How much frustration a ferromagnet on a modulated body-centred cubic lattice survives, J = (−1, −1, J₃, −0.25)

Spins 1/2 sit on an infinite body-centred cubic lattice with a periodic pattern of couplings. Its 3D cell has two sites (A1, A2), and A2(0,0,−1) is A2 shifted by (0,0,−1) cells. Each cell's eight bonds form four symmetry classes:
class 1, J₁ = −1: A1–A2, A1–A2(0,0,−1) (making chains)
class 2, J₂ = −1: A1–A1(1,0,0), A2–A2(0,1,0) (making chains)
class 3, J₃ > 0: A1–A2(−1,−1,0), A1–A2(−1,−1,−1) (making chains)
class 4, J₄ = −0.25: A1–A1(0,1,0), A2–A2(1,0,0) (making chains)
H = Σ J Sᵢ·Sⱼ counts each bond once, with ħ = 1. Bound J₃*, the largest J₃ at which the fully polarized state is a ground state.

Bounds are rounded outwards (lower ones down, upper ones up). Gaps come from the printed bounds.

Let p₁, p₂, p₃, p₄ average the singlet projector Π = 1/4 − S·S by class. A cell's energy exceeds the polarized state's by 2p₁ + 2p₂ − 2J₃p₃ + 0.5 p₄. Three spins obey aΠ₁₂ + bΠ₂₃ ≥ Π₁₃/(1/a + 1/b) for a, b > 0, like conductances in series. The path A1–A1(−1,0,0)–A2(−1,0,0)–A2(−1,−1,0) spans a class-3 bond. Sharing each ferromagnetic coupling among that path's symmetry copies gives 1 to its one class-1 bond and 1/2 to each of its two class-2 bonds. So J₃* ≥ 1/(1 + 2 × 2) = 1/5.

To test magnons of long wavelength, tilt the spins by small angles proportional to u = 0, −2 on A1, A2, growing by 3, 3 and 0 per cell along the axes. A bond's Π is then proportional to (Δu)², and by class Σ(Δu)² is 2 × 2² = 8, 2 × 3² = 18, 2 × 8² = 128 and 2 × 3² = 18. So J₃* ≤ (8 + 18 + 0.25 × 18)/128 = 61/256 < 0.239.

A search for compact bound states of two, three or four magnons found none that beats one magnon.

Spread the coefficients of 2p₁ + 2p₂ − 2J₃p₃ + 0.5 p₄ over a cluster to make an operator W, perhaps with added terms whose weights cancel over equivalent places. If W ≥ 0, then summing its symmetry copies shows that no state lies below the polarized one, so J₃* ≥ J₃. Here is one of 12 clusters tried with tuned weights, the best trade-off of bound and simplicity in its size range:
I, a square with two of its 20 neighbours: A1, A2, A2(0,−1,0), A1(1,0,0), A1(0,−1,0), A2(1,0,0)
The table has the best J₃ at which a search by Newton's method certified each, to 0.001, with the number of free weights in brackets.
cluster | sites | equal weights | tuned weights | added pair terms | added four-site terms | gap relative to 0.239 | seconds
I | 6 | 0.228 | 0.238 (1) | none free | none free | 0.42% | 0.1

At J₃ = 0.23, number the sites of I from 1 to 6 and share out these weights evenly:
Π, class 1, total 2: 1.2 over 1–2; 0.8 over 3–5, 4–6
Π, class 2, total 2: 2 over 1–4, 2–3
Π, class 3, total −0.46: −0.46 over 3–4
Π, class 4, total 0.5: 0.5 over 1–5, 2–6
Interval Cholesky factorization proves W ≥ 0.012 outside the polarized multiplet, where it vanishes, so J₃* ≥ 0.23. The table's 0.238 comes from a separate certificate at that J₃, with the weights tuned to seven decimals.

The best lower bound is the table's entry for I with tuned weights, whose certificate isn't printed. So 0.238 ≤ J₃* ≤ 0.239. The two sides are only 0.001 apart.